Ground-state bootstrap of a circuit of five Josephson junctions on four islands

Superconducting islands 1, 2, 3 and 4 and the ground, 0, are joined by the junctions 1–4 (area 0.5), 2–4, 3–0 (area 0.5), 3–4 (flux phase π) and 4–0. A junction of the default area, 1, has capacitance C and Josephson energy 6, in units of e²/2C. A further capacitance 0.5C joins each of 1–2, 2–3 and 3–4. H = 4nᵀc⁻¹n + V, where c is the capacitance matrix in units of C, nⱼ = −i ∂/∂φⱼ counts Cooper pairs, with no cut-off, and
  V = −3 cos φ₃ − 6 cos φ₄ − 3 cos(φ₁ − φ₄) − 6 cos(φ₂ − φ₄) + 6 cos(φ₃ − φ₄).
Bound the ground energy E₀ on both sides.

Bounds, including derived ones, are rounded outwards (lower ones down, upper ones up). Gaps and growth factors come from the printed numbers.

Here c = [1, −0.5, 0, −0.5; −0.5, 2, −0.5, −1; 0, −0.5, 2.5, −1.5; −0.5, −1, −1.5, 4], so the charging energy is (168n₁² + 176n₁n₂ + 112n₁n₃ + 128n₁n₄ + 114n₂² + 120n₂n₃ + 124n₂n₄ + 80n₃² + 104n₃n₄ + 66n₄²)/23. The ground state is invariant under (φ₁, φ₂, φ₃, φ₄) → (−φ₁, −φ₂, −φ₃, −φ₄). For an angle θ, write i[H, θ] = 2κm with [θ, m] = i, and V′ = i[m, V]. The stationarity of m sin tθ is the recursion 2κt⟨m cos tθ m⟩ = ⟨V′ sin tθ⟩ − ½κt³⟨cos tθ⟩. For instance, at t = 1:
  θ = φ₁ − φ₄: κ = 106/23, m = (52n₁ + 13n₂ + 2n₃ − n₄)/53, V′ = (6 sin φ₃ − 6 sin φ₄ + 159 sin(φ₁ − φ₄) + 84 sin(φ₂ − φ₄) − 18 sin(φ₃ − φ₄))/53
    ⟨m cos θ m⟩ = (3657 + 138⟨cos φ₁⟩ − 5618⟨cos(φ₁ − φ₄)⟩ − 414⟨cos(φ₁ − φ₃)⟩ + 1932⟨cos(φ₁ − φ₂)⟩ − 138⟨cos(φ₁ + φ₃ − φ₄)⟩ − 138⟨cos(φ₁ − 2φ₄)⟩ + 138⟨cos(φ₁ − φ₃ − φ₄)⟩ − 3657⟨cos(2φ₁ − 2φ₄)⟩ − 1932⟨cos(φ₁ + φ₂ − 2φ₄)⟩ + 414⟨cos(φ₁ + φ₃ − 2φ₄)⟩)/22472
  θ = φ₂ − φ₄: κ = 56/23, m = (6n₁ + 13n₂ + 2n₃ − n₄)/14, V′ = (6 sin φ₃ − 6 sin φ₄ + 21 sin(φ₁ − φ₄) + 84 sin(φ₂ − φ₄) − 18 sin(φ₃ − φ₄))/14
    ⟨m cos θ m⟩ = (1932 + 138⟨cos φ₂⟩ + 483⟨cos(φ₁ − φ₂)⟩ − 784⟨cos(φ₂ − φ₄)⟩ − 414⟨cos(φ₂ − φ₃)⟩ − 138⟨cos(φ₂ + φ₃ − φ₄)⟩ − 138⟨cos(φ₂ − 2φ₄)⟩ + 138⟨cos(φ₂ − φ₃ − φ₄)⟩ − 483⟨cos(φ₁ + φ₂ − 2φ₄)⟩ − 1932⟨cos(2φ₂ − 2φ₄)⟩ + 414⟨cos(φ₂ + φ₃ − 2φ₄)⟩)/3136

For a real periodic F, H is the local energy ε = (H exp F)/exp F plus a positive form in the operators ∂ⱼ − ∂ⱼF. Take
  F = 0.3 cos φ₃ + 0.8 cos φ₄ + 0.4 cos(φ₁ − φ₄) + 0.9 cos(φ₂ − φ₄) − 0.9 cos(φ₃ − φ₄)
  ∂₁F = −0.4 sin(φ₁ − φ₄)
  ∂₂F = −0.9 sin(φ₂ − φ₄)
  ∂₃F = −0.3 sin φ₃ + 0.9 sin(φ₃ − φ₄)
  ∂₄F = −0.8 sin φ₄ + 0.4 sin(φ₁ − φ₄) + 0.9 sin(φ₂ − φ₄) − 0.9 sin(φ₃ − φ₄)
  ε = (−7289 − 64 cos φ₁ − 288 cos φ₂ − 3492 cos φ₃ − 7764 cos φ₄ − 2660 cos(φ₁ − φ₄) + 216 cos(φ₁ − φ₃) − 1008 cos(φ₁ − φ₂) − 8760 cos(φ₂ − φ₄) + 972 cos(φ₂ − φ₃) + 360 cos 2φ₃ + 1248 cos(φ₃ + φ₄) + 8772 cos(φ₃ − φ₄) + 2112 cos 2φ₄ + 48 cos(φ₁ + φ₃ − φ₄) + 64 cos(φ₁ − 2φ₄) − 48 cos(φ₁ − φ₃ − φ₄) + 216 cos(φ₂ + φ₃ − φ₄) + 288 cos(φ₂ − 2φ₄) − 216 cos(φ₂ − φ₃ − φ₄) − 756 cos(2φ₃ − φ₄) − 1008 cos(φ₃ − 2φ₄) + 848 cos(2φ₁ − 2φ₄) + 1008 cos(φ₁ + φ₂ − 2φ₄) − 216 cos(φ₁ + φ₃ − 2φ₄) + 2268 cos(2φ₂ − 2φ₄) − 972 cos(φ₂ + φ₃ − 2φ₄) + 1701 cos(2φ₃ − 2φ₄))/2300
A sum of squares proves ε ≥ −12, so E₀ ≥ −12.

At level L, an operator O combines products of up to L of V's exponentials, and of up to L − 1 with one nⱼ. Every state has ⟨O†O⟩ ≥ 0, and the ground state is stationary and has ⟨O†[H, O]⟩ ≥ 0 too. The least and greatest ⟨H⟩ that they allow bound E₀, by exactly checked semidefinite duals. The gap is from the lower bound to the best trial energy, relative to the zero-point energy, E₀ − min V ≈ 8.18.

L | operators | lower, from ⟨O†O⟩ alone | lower | upper | gap | seconds
1 | 15 | −10.97 | −10.61 | none | 0.097 | 0.1
2 | 99 | −9.93 | −9.835 | −7.53 | 0.0022 | 110

Trial states give E₀ ≤ −5.85 (a product state) and E₀ ≤ −9.817 (all |nⱼ| ≤ 6). With constraints left out at level 2:

restriction | lower | distance from the best trial energy grows by
only multiples of one term's angle | −9.843 | ×1.4
⟨O†[H, O]⟩ ≥ 0 only at level 1, stationarity kept | −9.917 | ×5.6
no product of two exponentials | −9.97 | ×8.5

The constraints bound other means too. The last two columns are uncertified.

mean of | certified at level 2, with ⟨H⟩ ≤ the trial energy | an optimum of ⟨O†O⟩ ≥ 0 at level 1 | product state
cos(φ₁ − φ₄) | [0.482, 0.555] | 0.59 | 0.26
cos(φ₂ − φ₄) | [0.768, 0.781] | 0.78 | 0.51

With a flux phase of 0 on junction 3–4 instead, level 2 and a trial state put E₀ in [−13.584, −13.566], lower by at least 3.73.